Uncertainty principles compared for a quadratic potential with a 1/r³ core in two dimensions

(a) A particle in two dimensions has H = −∇² + V with V = r² + 2/r³ (ħ²/2m = 1). E₀ is its lowest energy with angular momentum ℓ = 1. Find which inequalities for the kinetic energy T bound E₀, and how well.
(b) As in (a), with ℓ = 2.

Bounds are rounded outwards (lower ones down, upper ones up). Gaps and percentages come from the rounded numbers as printed.

(a) Writing ψ = re^(iθ)f(r) makes f a radial function in 4 dimensions, with ∇²f = f″ + 3f′/r and weight r³.

The radial field r^q has divergence (q + 3)r^(q − 1), so Cauchy–Schwarz gives 4T⟨r^(2q)⟩ ≥ (q + 3)²⟨r^(q − 1)⟩². The power means ⟨r^k⟩^(1/k) grow with k.

Hardy, q = −1. T ≥ ⟨1/r²⟩, so H ≥ U = r² + 1/r² + 2/r³, and
  r³(U − 19/6) = r⁵ − 19r³/6 + r + 2 = r(r − 4/3)²(r² + 8r/3 + 13/6) + (28/27)(r − 11/8)² + 17/432 ≥ 0
gives E₀ ≥ 19/6 > 3.16.

Coulomb, q = 0. With s = 1/⟨1/r⟩, T ≥ 9/(4s²), while ⟨r²⟩ ≥ s² and ⟨1/r³⟩ ≥ 1/s³. So ⟨H⟩ ≥ F = s² + 9/(4s²) + 2/s³, and
  s³(F − 19/5) = s⁵ − 19s³/5 + 9s/4 + 2 = s(s − 29/20)²(s² + 29s/10 + 1003/400) + (2349/2000)(s − 13/10)² + 5069s/160000 + 3019/200000 ≥ 0
gives E₀ ≥ 19/5 = 3.8.

Heisenberg, q = 1. With s = √⟨r²⟩, T ≥ 4/s², while ⟨r²⟩ = s² and ⟨1/r³⟩ ≥ 1/s³. So ⟨H⟩ ≥ F = s² + 4/s² + 2/s³, and
  s³(F − 73/16) = s⁵ − 73s³/16 + 4s + 2 = s(s − 31/20)²(s² + 31s/10 + 529/200) + (3007/4000)(s − 8/5)² + 4079s/80000 + 236/3125 ≥ 0
gives E₀ ≥ 73/16 > 4.56.

Upper bound. The mean energy of any trial state is at least E₀. Take f = φ = r^(7/2) e^(−10r/3), so that f′/φ = 7/(2r) − 10/3. Averaging over the normalized φ², ⟨rⁿ⁺¹⟩/⟨rⁿ⟩ = 3(n + 11)/20, so ⟨1/r³⟩ = 100/243, ⟨1/r²⟩ = 40/81, ⟨1/r⟩ = 2/3 and ⟨r²⟩ = 297/100. Then
  kinetic = ⟨100/9 − 70/(3r) + 49/(4r²)⟩ = 100/9 − 140/9 + 490/81 = 130/81
  potential = ⟨r² + 2/r³⟩ = 297/100 + 200/243 = 92171/24300
and E₀ ≤ 130/81 + 92171/24300 < 5.40.

So 4.56 ≤ E₀ ≤ 5.40, a gap of 30% of the height above the bottom of the well (2.78). Numerically (uncertified) E₀ ≈ 5.366. On the same scale the lower bounds 3.16, 3.80 and 4.56 miss it by 79%, 56% and 29%, and the upper by 1.2%.

(b) Writing ψ = r²e^(2iθ)f(r) makes f a radial function in 6 dimensions, with ∇²f = f″ + 5f′/r and weight r⁵.

The radial field r^q has divergence (q + 5)r^(q − 1), so Cauchy–Schwarz gives 4T⟨r^(2q)⟩ ≥ (q + 5)²⟨r^(q − 1)⟩².

Hardy, q = −1. T ≥ 4⟨1/r²⟩, so H ≥ U = r² + 4/r² + 2/r³, and
  r³(U − 73/16) = r⁵ − 73r³/16 + 4r + 2 = r(r − 31/20)²(r² + 31r/10 + 529/200) + (3007/4000)(r − 8/5)² + 4079r/80000 + 236/3125 ≥ 0
gives E₀ ≥ 73/16 > 4.56.

Coulomb, q = 0. With s = 1/⟨1/r⟩, T ≥ 25/(4s²), while ⟨r²⟩ ≥ s² and ⟨1/r³⟩ ≥ 1/s³. So ⟨H⟩ ≥ F = s² + 25/(4s²) + 2/s³, and
  s³(F − 65/12) = s⁵ − 65s³/12 + 25s/4 + 2 = s(s − 5/3)²(s² + 10s/3 + 35/12) + (25/54)(s − 2)² + 4/27 ≥ 0
gives E₀ ≥ 65/12 > 5.41.

Heisenberg, q = 1. With s = √⟨r²⟩, T ≥ 9/s², while ⟨r²⟩ = s² and ⟨1/r³⟩ ≥ 1/s³. So ⟨H⟩ ≥ F = s² + 9/s² + 2/s³, and
  s³(F − 854/135) = s⁵ − 854s³/135 + 9s + 2 = (s − 9/5)²(s³ + 18s²/5 + 2291s/675 + 208/375) + 634/3125 ≥ 0
gives E₀ ≥ 854/135 > 6.32.

Upper bound. Take f = φ = r^(7/2) e^(−7r/2), so that f′/φ = 7/(2r) − 7/2. Averaging over the normalized φ², ⟨rⁿ⁺¹⟩/⟨rⁿ⟩ = (n + 13)/7, so ⟨1/r³⟩ = 343/1320, ⟨1/r²⟩ = 49/132, ⟨1/r⟩ = 7/12 and ⟨r²⟩ = 26/7. Then
  kinetic = ⟨49/4 − 49/(2r) + 49/(4r²)⟩ = 49/4 − 343/24 + 2401/528 = 441/176
  potential = ⟨r² + 2/r³⟩ = 26/7 + 343/660 = 19561/4620
and E₀ ≤ 441/176 + 19561/4620 < 6.74.

So 6.32 ≤ E₀ ≤ 6.74, a gap of 10% of the height above the bottom of the well (4.11). Numerically (uncertified) E₀ ≈ 6.696. On the same scale the lower bounds 4.56, 5.41 and 6.32 miss it by 52%, 31% and 9.1%, and the upper by 1.1%.